Two-sided Dirac bounds for an inner electron in a screened Ni atom

In the continuum in three dimensions (ħ = c = 1, unit mass), the radial Dirac equations are G′ + κG/r = (1 + E − V)F and F′ − κF/r = (1 − E + V)G, with V = −0.204/(r(1 + 0.015r)²). This is a rounded one-electron model for Z = 28, with mc² taken as 511 keV. The less singular solution is taken at r = 0. Bound the lowest level above −1 for κ = −1 (1s1/2), κ = −2 (2p3/2) and κ = 1 (2p1/2). Errors are relative to the binding energy 1 − E.

Bounds are rounded outwards (lower ones down, upper ones up). Errors come from the printed numbers.

Eliminating F shows that Q = ∫[(G′ + κG/r)²/(1 + E − V) + (1 − E + V)G²] dr vanishes on an eigenfunction. Its denominator is positive for E > −1, as V ≤ 0. Completing the square with any guess y(r) for −F/G gives Q ≥ ∫(1 + y²)(L − E)G² dr, where L = V + (1 − y² + y′ − 2κy/r)/(1 + y²). So E ≥ inf L. Since Q falls as E rises, any G with Q < 0 at a trial energy under 1 puts a level below it (Talman's minimax). Averages are taken in G². From a simple start, and with coefficients from convex optimization, each step adds the term that does best and can be rounded and proved in interval arithmetic, with near ties going to the shorter formula. A few of the others, picked by rank, are compared with it, using unrounded and uncertified optima. The tables give L at a few radii, the lower bound's error, and the time to round and prove it. Errors are measured from the middle of a validated node count's interval.

Take κ = −1 (1s1/2). As V ≥ −0.204/r, E ≥ √(1 − 0.204²) ≥ 0.9789 (34%).
1. With y = 0.1031, L = V + (0.98937039 + 0.2062/r)/1.01062961 ≥ 0.9789, tightest at r = ∞.
2. Adding r/(20 + r) removes 95% of the error. That gain would be 98% as large with e^(−0.05r) and 32% with r/√(1 + r²). With y = 0.105 − 0.0152r/(20 + r), y′ + 2y/r = 0.21/r − 0.0304(30 + r)/(20 + r)² and L ≥ 0.98399, tightest at r ≈ 4.6 and ∞.
3. Adding e^(−0.1r) removes 98% of the error. That gain would be 99% as large with r e^(−0.05r) and 34% with r e^(−r). With y = 0.111 − 0.02246r/(20 + r) − 0.00782e^(−0.1r), y′ + 2y/r = 0.222/r − 0.04492(30 + r)/(20 + r)² + 0.000782(r − 20)e^(−0.1r)/r and L ≥ 0.9842375, tightest at r ≈ 2.9 and 11.
4. Adding r/(25 + r²) removes 69% of the error. That gain would be 94% as large with e^(−0.5r) and 46% with r/(1 + r). With y = 0.11021 − 0.0211r/(20 + r) − 0.007104e^(−0.1r) + 0.000742r/(25 + r²), y′ + 2y/r = 0.22042/r − 0.0422(30 + r)/(20 + r)² + 0.0007104(r − 20)e^(−0.1r)/r + 0.000742(75 + r²)/(25 + r²)² and L ≥ 0.9842415, tightest at r ≈ 1.6 and 8.7.
A node count gives 0.98424328 < E < 0.98424329.
step | L(1) | L(3.2) | L(6.6) | L(12) | L(20) | error | time
1 | 0.9850 | 0.9847 | 0.9843 | 0.9838 | 0.9831 | 34% | 20 ms
2 | 0.98610 | 0.98408 | 0.98406 | 0.98436 | 0.98463 | 1.6% | 90 ms
3 | 0.9842964 | 0.9842378 | 0.9842419 | 0.9842381 | 0.9842672 | 0.037% | 0.2 s
4 | 0.9842445 | 0.9842420 | 0.9842415 | 0.9842427 | 0.9842666 | 0.011% | 0.4 s
G = r e^(−0.2r) has ⟨V⟩ ≈ −0.03554454 and ⟨0.2²/(1.984267 − V)⟩ ≈ 0.01981054, whose sum is below −0.015733, so E ≤ 0.984267 (0.15%). G = r^0.97 e^(−0.199r) has ⟨V⟩ ≈ −0.036584496 and ⟨(0.03/r + 0.199)²/(1.9842445 − V)⟩ ≈ 0.020828939, whose sum is below −0.0157555, so E ≤ 0.9842445 (0.0077%). The Schrödinger equation gives about 0.984454, rest mass included, which these bounds exclude even without the node count.

Take κ = −2 (2p3/2). As V ≥ −0.204/r, E ≥ √(1 − (0.204/2)²) ≥ 0.99478 (282%).
1. With y = 0.02565 + 1.31/(50 + r), y′ + 4y/r = 0.1026/r + 1.31(200 + 3r)/(r(50 + r)²) and L ≥ 0.9986244, tightest at r ≈ 20 and 150.
2. Adding r/√(400 + r²) removes 96% of the error. That gain would be 95% as large with r/(100 + r). With y = 0.0244 + 1.34246/(50 + r) + 0.000985r/√(400 + r²), y′ + 4y/r = 0.0976/r + 1.34246(200 + 3r)/(r(50 + r)²) + 0.00394(500 + r²)/(400 + r²)^(3/2) and L ≥ 0.998633, tightest at r ≈ 8.9, 26 and 94.
3. Adding r e^(−0.2r) removes 63% of the error. That gain would be 85% as large with 1/(100 + r). With y = 0.02416 + 1.3487/(50 + r) + 0.001179r/√(400 + r²) + 0.000036r e^(−0.2r), y′ + 4y/r = 0.09664/r + 1.3487(200 + 3r)/(r(50 + r)²) + 0.004716(500 + r²)/(400 + r²)^(3/2) + 0.0000072(25 − r)e^(−0.2r) and L ≥ 0.99863325, tightest at r ≈ 29 and 78.
A node count gives 0.998633398 < E < 0.998633399.
step | L(7) | L(16) | L(28) | L(45) | L(80) | error | time
1 | 0.998736 | 0.9986272 | 0.9986278 | 0.9986334 | 0.9986302 | 0.66% | 0.1 s
2 | 0.99863388 | 0.99863351 | 0.99863303 | 0.99863371 | 0.99863315 | 0.029% | 0.2 s
3 | 0.99863495 | 0.99863342 | 0.99863326 | 0.99863342 | 0.99863327 | 0.011% | 0.4 s
G = r² e^(−0.085r) has ⟨V⟩ ≈ −0.00495870 and ⟨0.085²/(1.998648 − V)⟩ ≈ 0.00360601, whose sum is below −0.001352, so E ≤ 0.998648 (1.1%). G = r^1.82 e^(−0.0774r) has ⟨V⟩ ≈ −0.004983413 and ⟨(0.18/r + 0.0774)²/(1.9986373 − V)⟩ ≈ 0.003620689, whose sum is below −0.0013627, so E ≤ 0.9986373 (0.29%).

Take κ = 1 (2p1/2).
1. With y = −0.3 + 0.311r/√(100 + r²), y′ − 2y/r = 0.6/r − 0.622(50 + r²)/(100 + r²)^(3/2) and L ≥ 0.99791, tightest at r ≈ 6.2 and 23.
2. Adding r/(1 + r) removes 62% of the error. That gain would be 116% as large with r/(1 + r²) (which couldn't be rounded and proved). With y = −0.94 + 0.143r/√(100 + r²) + 0.8257r/(1 + r), y′ − 2y/r = 1.88/r − 0.286(50 + r²)/(100 + r²)^(3/2) − 0.8257(1 + 2r)/(1 + r)² and L ≥ 0.99834, tightest at r ≈ 8.2, 24 and ∞.
3. Adding 1/(50 + r) removes 84% of the error. That gain would be 96% as large with r/(20 + r). With y = −2.1 − 0.09r/√(100 + r²) + 2.202r/(1 + r) + 3.766/(50 + r), y′ − 2y/r = 4.2/r + 0.18(50 + r²)/(100 + r²)^(3/2) − 2.202(1 + 2r)/(1 + r)² − 3.766(100 + 3r)/(r(50 + r)²) and L ≥ 0.99856, tightest at r ≈ 12 and 35.
A node count gives 0.99860036 < E < 0.99860037.
step | L(7) | L(16) | L(27) | L(44) | L(70) | error | time
1 | 0.99807 | 0.99823 | 0.99795 | 0.99849 | 0.99905 | 49% | 0.1 s
2 | 0.99848 | 0.99842 | 0.99835 | 0.99848 | 0.99858 | 19% | 0.3 s
3 | 0.998799 | 0.998578 | 0.998573 | 0.998579 | 0.998725 | 2.9% | 0.4 s
G = r² e^(−0.087r) has ⟨V⟩ ≈ −0.00512904 and ⟨(3/r − 0.087)²/(1.998618 − V)⟩ ≈ 0.00374694, whose sum is below −0.001382, so E ≤ 0.998618 (1.3%). G = r^1.79 e^(−0.0775r) has ⟨V⟩ ≈ −0.005117997 and ⟨(2.79/r − 0.0775)²/(1.9986035 − V)⟩ ≈ 0.003721432, whose sum is below −0.0013965, so E ≤ 0.9986035 (0.22%).

Without the node counts, the best bounds above put E(−2) − E(−1) between 7.3526 and 7.3563 keV, and E(1) − E(−2) between −0.040 and −0.015 keV, which fixes the sign of this spin–orbit splitting.